Raising a lower bound a few Pauli strings at a time: one Si–C π bond of the singlet [Si]=C1CN1

The singlet C₂H₃NSi (SMILES [Si]=C1CN1, with its heavy atoms numbered from the left). Bond lengths in Å: Si–C2 1.75. We keep 2 electrons in 2 localized RHF/cc-pVDZ orbitals, and freeze the other 34. Filled in the mean field: 1 = π(Si–C2). Empty: 2 = π*(Si–C2).

Let a_p and b_p remove an up and a down electron from orbital p, and E_pq = a_p†a_q + b_p†b_q. Then H = Σ h_pq E_pq + ½ Σ (pq|rs) (E_pq E_rs − δ_qr E_ps) is defined by these rounded integrals, with h_pq = h_qp and (pq|rs) = (qp|rs) = (rs|pq). Any others are set to zero. That can drop small repulsion integrals, apart from their mean field, which we add to h. With that and the rounding, this H is only a model of the active space. Energies are in millihartree.
h11 = −680, h22 = −445, h12 = 53
(11|11) = 370, (11|22) = 366, (22|22) = 388
(12|12) = 108
(11|12) = −53, (22|12) = −65

Number the spin orbitals so that c_p = a_p and c_(p+2) = b_p. The Jordan–Wigner transformation gives each a qubit, with c_j = Z_1⋯Z_(j−1)(X_j + iY_j)/2, so that its occupation is (1 − Z_j)/2. Then H is the average of this sum and its image under the exchange of up and down, j ↔ j + 2:
−623.5 + 183 Z1 − 61 Z2 − 6 Y1Y2 − 6 X1X2 + 129 Z1Z2 + 92.5 Z1Z3 + 183 Z1Z4 + 97 Z2Z4 + 26.5 Y1Y2Z3 + 26.5 X1X2Z3 + 32.5 Y1Y2Z4 + 32.5 X1X2Z4 + 27 Y1Y2Y3Y4 + 54 Y1Y2X3X4 + 27 X1X2X3X4

E₀ is the lowest energy of this finite-basis H for N↑ = 1 up and N↓ = 1 down electrons. ⟨H⟩ is linear in the moments, the expectation values of Pauli strings. As H is real, we can take the state to be real. Then strings with an odd number of Y's have moment zero, and so do those that change N↑ by an odd number. We also average the state over the exchange, so that images have the same moment. Minimizing ⟨H⟩ over all values of the moments that meet a chosen set of necessary conditions is a semidefinite program, and gives a lower bound (the moment or sum-of-squares hierarchy, or bootstrap).

The conditions that we impose are:
- Box bounds: every moment is within ±1.
- The square O†O has ⟨O†O⟩ ≥ 0 for every real combination O of the operators in a chosen basis, so that their moment matrix ⟨A†B⟩ is positive semidefinite. The basis can hold 1 and any string that is quadratic in the fermions: a single Z, or X or Y on each of two qubits with Z's between them, times i if it has one Y. The matrix has two blocks: mixed, for those that change N↑ by one, and same-spin, for the others. A moment enters the program when it first appears in H or in a condition, so a larger basis can bring new unknowns. So we test a candidate on the known part of its matrix, leaving out the operators whose products with it are new moments.
- Sum rules: ⟨(2N↑ − 2)P⟩ = ⟨(2N↓ − 2)P⟩ = 0 for every operator P that the basis can hold, where 2N↑ = 2 − Z1 − Z2 and 2N↓ = 2 − Z3 − Z4.

This H is small enough to diagonalize, so we do that first. To make a trial state, we take the main kets of the exact lowest state, and optimize and round their amplitudes. This trial state, which we don't normalize, gives an upper bound. Its kets give the qubits in order, with Z = 1 on 0 and Z = −1 on 1.
ψ = 50|1010⟩ − 11|0101⟩
Its energy is U ≈ −1012.797, and its correlation energy, counted from its first ket, is 23. By the gap we mean U minus the lower bound, and by a gain or loss a rise or fall of the lower bound. We also use E₀ to judge our progress and decide when to stop.

We start with these operators in the basis:
Block same-spin: 1
The bound is then −1135.0.

At each step we look for single operators or small groups that would rule out the current minimizer, and shortlist them, mainly by cheap estimates that use ψ. We try each candidate by solving again, and keep the one that raises the bound most per operator. Those that we show or work through are picked afterwards: the winner, and a sample that favours large gains and violations. Choices are made before rounding, and ties or very near ties are broken arbitrarily. Gains, losses and computed bounds follow from the rounded gaps, so a very small gain or loss shows as zero. Moments, matrix entries, weights and other diagnostics are each rounded from unrounded values, so they can disagree in the last digits, or show as zero when small. Numbers are computed in floating point unless they are called proved. Proved bounds are rounded outwards, and the windows between them come from the printed numbers, as do percentages. By the minimizer we mean the optimal moments, taken near their analytic centre if they aren't unique.

The dual solution is a certificate: it writes ⟨H⟩ as the bound plus nonnegative terms, such as weighted squares. A term's slack is its value in ψ, so the slacks add up to the gap and show where the bound, or ψ, falls short. In a tight certificate, an operator's square can therefore have a large weight only if the operator nearly annihilates ψ. A certificate's split into squares isn't unique, so squares that we quote in different places can come from different splits. In tables, O combines the new operators, and perhaps some already in the basis, so that its square has a negative average at the minimizer.

Step 1. The gap is 122.2. We try 23 candidates, and show 7.
Terms with most slack, taking at most one from each block: 54(1 + ⟨Y1Y2X3X4⟩) has 31; 27(1 + ⟨Y1Y2Y3Y4⟩) has 16.
The off-diagonal moments that lower the minimizer's energy most, relative to ψ, are ⟨Y1Y2Z4⟩ = −1 (0.00 in ψ; coefficient 32.5 in ⟨H⟩, counting every term with this moment), ⟨X1X2Z4⟩ = −1 (0.00 in ψ; coefficient 32.5 in ⟨H⟩), ⟨Y1Y2X3X4⟩ = −1 (−0.42 in ψ; coefficient 54 in ⟨H⟩) and ⟨Y1Y2Y3Y4⟩ = −1 (−0.42 in ψ; coefficient 27 in ⟨H⟩).
add | O | ⟨O†O⟩ | in ψ | gain
Z1, Y1Y2, X3X4 | X3X4 − 0.8 Z1 + 0.8 Y1Y2 − 1 | −5.1 | 1.2 | 18.0
Z1, X1X2, Y3Y4 | Y3Y4 − 0.8 Z1 + 0.8 X1X2 − 1 | −5.1 | 1.2 | 18.0
iY1X2, Y1Y2, X3X4 | Y1Y2 + 0.9 X3X4 − 0.5 iY1X2 − 0.9 | −3.3 | 1.2 | 59.9
Y1Y2, X1X2, X3X4 | X3X4 + 0.6 Y1Y2 + 0.6 X1X2 − 1 | −3.4 | 2.4 | 11.8
Y1Y2, X3X4, Z4 | Y1Y2 + 0.8 X3X4 + 0.8 Z4 − 1 | −5.1 | 1.2 | 18.0
X1X2, iX1Y2, Y3Y4 | X1X2 + 0.9 Y3Y4 + 0.5 iX1Y2 − 0.9 | −3.3 | 1.2 | 59.9
Y1Z2Y3, iY1Z2Z3X4, X2Z3X4 | Y1Z2Y3 + iY1Z2Z3X4 − X2Z3X4 | −3.0 | 2.2 | 11.7
We keep iY1X2, Y1Y2 and X3X4. To see why iY1X2 and Y1Y2 go together, note that iY1X2|1010⟩ = Y1Y2|1010⟩. So this ket of ψ is annihilated by iY1X2 − Y1Y2. Its square averages to 0.18 in ψ, against 1.0 for iY1X2 alone. The new certificate has iY1X2 in the square of Y1Y2 − 0.98 iY1X2 + 0.22 X3X4 − 0.04, with weight 125.

Step 2. The gap is 62.3. We try 23 candidates, and show 7.
Off the diagonal, the energy is lowered most by ⟨Y1Y2Z4⟩ = −1 (0.00 in ψ; coefficient 32.5 in ⟨H⟩), ⟨X1X2Z4⟩ = −1 (0.00 in ψ; coefficient 32.5 in ⟨H⟩) and ⟨Y1Y2Y3Y4⟩ = −1 (−0.42 in ψ; coefficient 27 in ⟨H⟩).
The minimizer has ⟨Z1Z4⟩ = 1 (−1.00 in ψ), ⟨Y1Y2Z4⟩ = −1 (0.00 in ψ; coefficient 32.5 in ⟨H⟩), ⟨Z1⟩ = −0.98, ⟨Z2⟩ = 0.98 and ⟨Y1Y2⟩ = 0.03. For O = Z2 − 0.8 Z3 + 0.5 Y3Y4 − 0.8,
⟨O†O⟩ = 2.53 − 1.6⟨Z1Z4⟩ + ⟨Y1Y2Z4⟩ − 1.6⟨Z2⟩ + 1.28⟨Z1⟩ − 0.8⟨Y1Y2⟩ = 2.53 − 1.60 − 1.00 − 1.57 − 1.25 − 0.02 = −2.91, against 1.5 in ψ.
Adding Z2, Z3 and Y3Y4 would constrain ⟨Y1Y2Y3Y4⟩, ⟨Z1Z4⟩, ⟨Y1Y2Z3⟩, ⟨Y1Y2Z4⟩ and ⟨X1X2Z4⟩, whose box-bound terms have slack 16 + 4 + 3 + 3 + 3 = 29. They gain 43.6, and separately they gain 6.1, 6.2 and 19.8.
Other candidates:
add | O | ⟨O†O⟩ | in ψ | gain
Z1, Z3 | Z1 + Z3 + 1 | −2.9 | 1.4 | 24.5
Z1, Z4 | Z1 − Z4 + 1 | −2.9 | 1.4 | 24.5
X1X2 | X1X2 − 0.7 iY1X2 + 0.7 X3X4 | −0.79 | 0.12 | 19.8
Y3Y4 | Y1Y2 − 0.7 iY1X2 + 0.7 Y3Y4 | −0.79 | 0.12 | 19.8
Z4 | Z4 + 0.7 Y1Y2 − 0.7 | −0.82 | 0.71 | 6.2
Y1Z2Y3, X1Z2Z3X4, Y2Y3 | X1Z2Z3X4 − 0.7 Y1Z2Y3 − 0.7 Y2Y3 | −0.82 | 1.4 | 5.3
We keep X1X2. Note that X1X2|1010⟩ = Y1Y2|1010⟩. So this ket of ψ is annihilated by X1X2 − Y1Y2. Its square averages to 0 in ψ, against 1.0 for X1X2 alone. The new certificate has X1X2 in the square of X1X2 − 0.87 Y1Y2 − 0.12 iY1X2 + 0.04 X3X4 + …, with weight 339, and its cross terms with X1X2 supply all of the coefficient 27 of ⟨X1X2X3X4⟩ in ⟨H⟩.

Step 3. The gap is 42.5. We try 23 candidates, and show 10.
(a) The minimizer has ⟨Y1Y2Y3Y4⟩ = −1 (−0.42 in ψ; coefficient 27 in ⟨H⟩) and ⟨Z2⟩ = 0.95. For O = Y1Y2 − 0.7 iY1X2 + 0.7 Y3Y4,
⟨O†O⟩ = 1.98 − 1.4⟨Z2⟩ + 1.4⟨Y1Y2Y3Y4⟩ = 1.98 − 1.33 − 1.40 = −0.75, against 0.12 in ψ.
Adding Y3Y4 would constrain ⟨Y1Y2Y3Y4⟩, whose box-bound term has slack 15.7. It gains 17.3.
(b) The minimizer has ⟨Y1Y2Z3⟩ = 1 (0.00 in ψ; coefficient 26.5 in ⟨H⟩), ⟨Z1⟩ = −0.95 and ⟨Y1Y2⟩ = 0.03. For O = Y1Y2 − Z3 − 0.6 iY1X2 − 0.6,
⟨O†O⟩ = 2.72 − 2⟨Y1Y2Z3⟩ − 1.2⟨Z2⟩ − 1.2⟨Y1Y2⟩ + 1.2⟨Z1⟩ = 2.72 − 2.00 − 1.14 − 0.04 − 1.14 = −1.60, against 0.54 in ψ.
Adding Z3 would constrain ⟨Y1Y2Z3⟩ and ⟨X1X2Z3⟩, whose box-bound terms have slack 3.0 + 3.0 = 6.0. It gains 12.2.
Gains from other candidates: Z1, Y3Y4 and Z4 → 40.1; Z1 and Z4 → 23.8; Z2, Z3 and Y3Y4 → 40.1; Z2, Y3Y4 and iX3Y4 → 29.4; Z2, Y3Y4 and Z4 → 40.1; Z2 and Z4 → 23.8; Z4 → 12.2; iY1Z2X3, iX1Z2Z3Y4 and iX2Z3Y4 → 5.4.
We keep Y3Y4. Note that Y3Y4|1010⟩ = X3X4|1010⟩. So this ket of ψ is annihilated by Y3Y4 − X3X4. Its square averages to 0 in ψ, against 1.0 for Y3Y4 alone. The new certificate has Y3Y4 in the square of Y3Y4 − 0.95 X3X4 − 0.1 iY1X2 + 0.06 Y1Y2 + …, with weight 243, and its cross terms with Y3Y4 supply all of the coefficient 27 of ⟨Y1Y2Y3Y4⟩ in ⟨H⟩.

Step 4. The gap is 25.17. We try 22 candidates, and show 10.
The minimizer has ⟨Z2Z4⟩ = −1 (1.00 in ψ) and ⟨Z2⟩ = 0.91. For O = Z2 + Z4 − 1,
⟨O†O⟩ = 3 + 2⟨Z2Z4⟩ − 4⟨Z2⟩ = 3.00 − 2.00 − 3.64 = −2.64, against 1.4 in ψ.
Adding Z2 and Z4 would constrain ⟨Z2Z4⟩, ⟨Y1Y2Z4⟩ and ⟨X1X2Z4⟩, whose box-bound terms have slack 4.3 + 3.0 + 3.0 = 10.3. They gain 22.81, and separately they gain 11.86 and 12.08.
Other candidates:
add | O | ⟨O†O⟩ | in ψ | gain
Z1 | Z1 − 0.7 Y3Y4 + 0.7 | −0.72 | 0.71 | 11.86
Z1, Z2, Z4 | Z4 − 0.6 Z1 + 0.6 Z2 − 1 | −3.0 | 1.8 | 22.81
Z2 | Z2 + 0.7 Y3Y4 − 0.7 | −0.72 | 0.71 | 11.86
Z2, Z3 | Z2 − Z3 − 1 | −2.7 | 1.4 | 22.81
Z3 | Y1Y2 − Z3 − 0.6 iY1X2 − 0.6 | −1.5 | 0.54 | 12.08
Z4 | Y1Y2 + Z4 − 0.6 iY1X2 − 0.6 | −1.5 | 0.54 | 12.08
iY1Z2Z3X4, Y1Z2Z3Y4, X1Z2Z3X4 | iY1Z2Z3X4 − Y1Z2Z3Y4 − X1Z2Z3X4 | −2.7 | 1.4 | 10.68
iY1Z2Z3X4, Y1Z2Z3Y4, iX1Z2Z3Y4 | iY1Z2Z3X4 − Y1Z2Z3Y4 − iX1Z2Z3Y4 | −2.7 | 1.4 | 10.68
iY2Z3X4, Y2Z3Y4, X2Z3X4 | iY2Z3X4 − Y2Z3Y4 + X2Z3X4 | −2.7 | 1.4 | 10.68
We keep Z3.

Step 5. The gap is 13.09. We try 22 candidates, and show 9.
Terms with most slack: 2.2(1 + ⟨Z1Z3⟩) has 4.3; 2.2(1 − ⟨Z1Z4⟩) has 4.3.
Off the diagonal, the energy is lowered most by ⟨Y1Y2Z4⟩ = −0.016 (0.000 in ψ; coefficient 32.5 in ⟨H⟩) and ⟨X1X2Z4⟩ = −0.016 (0.000 in ψ; coefficient 32.5 in ⟨H⟩).
The minimizer has ⟨Z1Z4⟩ = 1 (−1.00 in ψ), ⟨Z1⟩ = −0.91 and ⟨Z2⟩ = 0.91. For O = iY1Z2Z3X4 − Y1Z2Z3Y4 − iX1Z2Z3Y4,
⟨O†O⟩ = 3 − 2⟨Z2⟩ − 2⟨Z1Z4⟩ + 2⟨Z1⟩ = 3.00 − 1.82 − 2.00 − 1.82 = −2.64, against 1.4 in ψ.
Adding iY1Z2Z3X4, Y1Z2Z3Y4 and iX1Z2Z3Y4 would constrain ⟨Z1Z4⟩, whose box-bound term has slack 4.3. They gain 10.67.
Other candidates:
add | O | ⟨O†O⟩ | in ψ | gain
Z1 | Z1 + Z3 + 1 | −2.7 | 1.4 | 10.73
Z2 | Z2 − Z3 − 1 | −2.7 | 1.4 | 10.73
iY1Z2X3, Y1Z2Y3, X1Z2X3 | iY1Z2X3 + Y1Z2Y3 − X1Z2X3 | −2.7 | 1.4 | 10.67
iY1Z2X3, Y1Z2Y3, iX1Z2Y3 | iY1Z2X3 + Y1Z2Y3 + iX1Z2Y3 | −2.7 | 1.4 | 10.67
iY2X3, Y2Y3, iX2Y3 | iY2X3 + Y2Y3 − iX2Y3 | −2.7 | 1.4 | 10.67
iY2X3, X2X3, iX2Y3 | iY2X3 + X2X3 − iX2Y3 | −2.7 | 1.4 | 10.67
Y2Y3, X2X3, iX2Y3 | Y2Y3 + X2X3 − iX2Y3 | −2.7 | 1.4 | 10.67
iY2Z3X4, X2Z3X4, iX2Z3Y4 | iY2Z3X4 + X2Z3X4 + iX2Z3Y4 | −2.7 | 1.4 | 10.67
We keep Z1. Note that Z1|1010⟩ = −|1010⟩. So this ket of ψ is annihilated by Z1 + 1. Its square averages to 0.18 in ψ, against 1.0 for Z1 alone. The new certificate has Z1 in the square of iY1X2 + 0.83 Z1 + 0.82 Z3 + 1.48 + …, with weight 4.8.

Step 6. The gap is 2.355.
Terms with most slack: the square of iY1X2 + 0.83 Z1 + 0.83 Z3 + 1.48 + … with weight 4.7 has 2.3.
Off the diagonal, the energy is lowered most by ⟨Y1Y2X3X4⟩ = −0.440 (−0.420 in ψ; coefficient 54 in ⟨H⟩), ⟨Y1Y2Y3Y4⟩ = −0.440 (−0.420 in ψ; coefficient 27 in ⟨H⟩), ⟨X1X2X3X4⟩ = −0.440 (−0.420 in ψ; coefficient 27 in ⟨H⟩) and ⟨Y1Y2Z4⟩ = −0.005 (0.000 in ψ; coefficient 32.5 in ⟨H⟩).
We find no single operator or small group that rules out the minimizer.
A larger group can help where its members can't. So when progress is slow, we may also add many of a block's operators at once, and repeatedly drop those that the certificate needs least. Of the groups along the way that are small enough for one step (never over 14) and keep over 15% of the gain that the pruning starts with, we take the one that gains most per operator. Blocks that lack fewer than four operators are left out. A dash means that the operators added gain too little to be worth pruning, or that pruning left no such group.
block | missing operators | gain from all | group left by pruning | its gain | per operator
same-spin | 5 | 0.000 | – | – | –
mixed | 16 | 2.285 | iX1Z2Y3, iY2Z3X4, Y2Z3Y4, iX2Y3, X2Z3X4 | 2.285 | 0.457
We keep iX1Z2Y3, iY2Z3X4, Y2Z3Y4, iX2Y3 and X2Z3X4.

With 12 operators added, the bound is −1012.867 and the gap is 0.070. We stop here, because little is left to gain in this way.

Putting every allowed operator into the basis would leave a gap of 0.070.

For a proof in whole numbers, we take the conditions that we chose, and leave out operators or split blocks wherever that loses little. We then search for whole numbers near their sum-of-squares certificate for 20⟨H⟩, by lattice reduction and simulated annealing. Each Gram matrix W below is given by its lower triangle. It is positive semidefinite, since in Gaussian elimination every pivot is positive, and so Σ W_AB ⟨A†B⟩ ≥ 0.

X3X4: 4473
Y3Y4: −4252 4355
Y1Y2: 540 270 2026
iY1X2: −480 −252 −1831 1655
Z3: 47 −116 −173 156 39
Z1: −60 113 133 −120 −34 30
Pivots: 4473, 313, 1.0, 0.21, 21, 0.03

iY2Z3X4: 665
X2Z3X4: 385 231
iX1Z2Y3: 270 156 110
Y2Z3Y4: −224 −122 −91 83
Pivots: 665, 8.1, 0.36, 0.09

Sum rules: (2N↑ − 2)(−3660 + 13566 Z1 − 120 iY1X2 − 1918 Z3 − 650 Y3Y4 − 650 X3X4 − 1696 Z4)
Subtract the averages of all these from 20⟨H⟩. For example, these coefficients of 20⟨H⟩ split as follows:
⟨Y1Y2⟩: −120 = −120 (sum rules)
⟨X1X2⟩: −120 = −240 (same-spin) + 120 (sum rules)
⟨Y1Y2Z3⟩: 530 = −120 (same-spin) + 650 (sum rules)
⟨X1X2Z3⟩: 530 = −120 (same-spin) + 650 (sum rules)
⟨Y1Y2Y3Y4⟩: 540 = 540 (same-spin)
⟨Y1Y2X3X4⟩: 1080 = 1080 (same-spin)
⟨Y1Y2Z4⟩: 650 = 650 (sum rules)
⟨X1X2X3X4⟩: 540 = 540 (mixed)
The remainder is −12571 + 7642⟨Z1Z2⟩ + 46⟨Z1Z4⟩, which by the box bounds is at least −20259.
So E₀ ≥ −20259/20. The computed bound was −1012.867, so this shorter proof gives up 0.083.

With the trial state, we have proved −1012.950 ≤ E₀ ≤ −1012.797, a window of 0.153, or 0.67% of ψ's correlation energy. Our earlier diagonalization gave E₀ ≈ −1012.867, so the lower bound is off by 0.083 and the upper by 0.070.